A two-dimensional donor with Rashba coupling

In effective atomic units, H = ½p² + 2(σ_xp_y − σ_yp_x) − 1/r, with Pauli matrices σ. Enclose E, the second level with J_z = L_z + σ_z/2 = 1/2, in the 2D continuum.

Bounds are rounded outwards (lower ones down, upper ones up), and each ε up to which W ≥ 0 is proved is rounded down. Gaps and percentages come from the printed numbers.

Without the attraction, H₀ has the lowest band ½p² − √((2p_y)² + (2p_x)²). Its minimum is at |p| = 2, where the energy is E₀ = −2²/2 = −2.

Giving 0.125p² to the attraction puts its second level in this sector, n = 3/2, at −(2/9)/0.25. Then the band of H₀ − 0.125p² starts at −2²/1.5 = −8/3. Together, E ≥ −3.5556.

To prove E ≥ ε, show that H − ε has at most one negative eigenvalue. For a share t of the kinetic energy, write H − ε = [t(p² + λ²)/2 − 1/r] + W. The bracket is diagonal in the Sturmians, which are Coulomb functions with the common exponent λ and ⟨1/r⟩ = 1. Its entries are tλn − 1, with n = radial nodes + |m| + ½, so only the first few are negative. If W ≥ 0, then W ≥ WP(PWP)⁻¹PW for any projector P (Aronszajn), and with P on a few Sturmians that leaves a finite matrix.

Now P takes all Sturmians with n ≤ N. The upper bound is Rayleigh–Ritz's in the same shells, with its own λ, and both are checked in interval arithmetic.
N | functions | λ | t | lower | upper | gap/binding | seconds, given λ
3/2 | 3 | 2.5 | 0.2 | −3.13 | −0.2 | 7.1 | 0.007
5/2 | 5 | 2.4 | 0.16 | −2.85 | −1.62 | 3.0 | 0.008
9/2 | 9 | 2.4 | 0.112 | −2.59 | −2.21 | 0.92 | 0.009
13/2 | 13 | 2.4 | 0.093 | −2.478 | −2.358 | 0.29 | 0.008
19/2 | 19 | 2.4 | 0.083 | −2.424 | −2.4051 | 0.046 | 0.008
27/2 | 27 | 2.4 | 0.081 | −2.41355 | −2.41244 | 0.0027 | 0.008
39/2 | 39 | 2.4 | 0.081 | −2.4129661 | −2.4129539 | 3.0e-5 | 0.009
55/2 | 55 | 2.4 | 0.081 | −2.412960132 | −2.412960108 | 5.8e-8 | 0.01
The binding energy obeys 0.412960108 ≤ E₀ − E ≤ 0.412960132, and relative gaps use its lower end. The earlier lower bound falls short of the best upper one by 277% (shared kinetic energy).

At N = 39/2 and λ = 2.4, a small t leaves more Sturmians with tλn < 1, and a large t makes W ≥ 0 fail sooner:
t | 1/(tλ) | W ≥ 0 is proved up to ε = | lower
0.008 | 52.1 | −2.0392 | none found
0.02 | 20.8 | −2.0985 | none found
0.04 | 10.4 | −2.1986 | −2.413009
0.081 | 5.14 | −2.4096 | −2.4129661
0.16 | 2.60 | −2.8418 | −2.842

The best Ritz function's moments (uncertified) are ⟨1/r⟩ ≈ 0.740, ⟨r⟩ ≈ 1.85, ⟨σ_xp_y − σ_yp_x⟩ ≈ −2.04 and ⟨σ_z⟩ ≈ 0.0214. The weights of abs(m) = 0 and 1 are 0.5107 and 0.4893.

Other levels, bounded the same way:
sector | level | lower | upper | level − E ≥ | ≤
J_z = 3/2 | 1 | −2.94041 | −2.94034 | −0.52745 | −0.52737
J_z = 5/2 | 1 | −2.58956 | −2.58955 | −0.17660 | −0.17658
J_z = 1/2 | 1 | −5.03908 | −5.03907 | −2.62612 | −2.62610

Varying a factor on the coupling:
factor | E₀ | binding at least | at most
0.3 | −0.18 | 0.29979 | 0.29980
0.7 | −0.98 | 0.38022 | 0.38023
1 | −2 | 0.41296 | 0.41297
1.4 | −3.92 | 0.43905 | 0.43906